Hooke's atom, between two solvable couplings

Two electrons in ℝ³ have H = ½(p₁² + p₂² + r₁² + r₂²) + V in oscillator units, with V = 2/r at distance r. In atomic units that is ω = 1/4. E is the lowest level with relative angular momentum 3 (a triplet) and an unexcited centre of mass.

Bounds are rounded outwards (lower ones down, upper ones up), and λ's fraction of the way between the solvable couplings is rounded down. Relative errors come from the printed numbers.

Write the state as f(r) times the free r³ exp(−r²/4). On f, H = 6 + K + V, and means ⟨…⟩ have the weight r⁸ exp(−r²/2). Here Krᵏ = k rᵏ − k(k + 7) rᵏ⁻². With V = λ/r and ε = E − 6, f = Σcₖrᵏ needs k(k + 7)cₖ = λcₖ₋₁ + (k − 2 − ε)cₖ₋₂, with c₀ = 1.

At λ = 0, f = 1 has ε = 0.

To end at degree 1 the series needs ε = 1, and then c₁ = (1/8)λ and c₂ = −1/18 + (1/144)λ². The largest zero of c₂, λ² = 8, λ ≈ 2.82843, gives the nodeless ground state f ≈ 1 + 0.3536r.

ε(λ) is concave, being a minimum of linear functions, and λ = 2 lies at least 0.70710 of the way from 0 to 2.82843, so ε ≥ 0.70710 ≥ 0.7071. The two exact states, used as trial states, give the tangents 2 × 0.36475 ≤ 0.7295 and 1 − 0.82843 × 0.34300 ≤ 0.7159, whose slopes are their means of 1/r. The chord can be rescaled. Give the first problem 0.3 of the relative kinetic energy and 0.272 of the trap, and the second the rest. They use 2.82843(0.7³ × 0.728)^¼ ≈ 1.9994 of λ, so ε ≥ (9/2)√(0.3 × 0.272) + (11/2)√(0.7 × 0.728) − 9/2 ≥ 0.7117.

At λ = 2 itself, take ε = 0.5, the best from a scan, and stop at degree 1, working with exact coefficients and rounding only for display:
f ≈ 1 + 0.25r
(K + V − 0.5)f ≈ 0.1250r.
Both are positive, so Barta gives ε ≥ 0.5.

⟨Krᵏ⟩ = 0 and ⟨r⟩ = μ = (128/35)√(2/π) ≈ 2.917978 give ⟨r²⟩ = 9. So Barta's unrounded f has ⟨f²⟩ ≈ 3.0215, mean 0.5 + 0.213801 and variance 0.000831. The second level is 2 at λ = 0, and it rises with λ, so Temple subtracts 0.000831/(2 − 0.713801).

Against the estimate ε ≈ 0.71339370 from 14 powers:
method | ε | relative error
chord | ≥ 0.7071 | 0.88%
rescaled chord | ≥ 0.7117 | 0.24%
series of degree 1 | ≥ 0.5 | 30%
Temple | ≥ 0.71315 | 0.034%
better tangent | ≤ 0.7159 | 0.35%
mean of Barta's f | ≤ 0.71381 | 0.058%
Hence 6.71315 ≤ E ≤ 6.71381.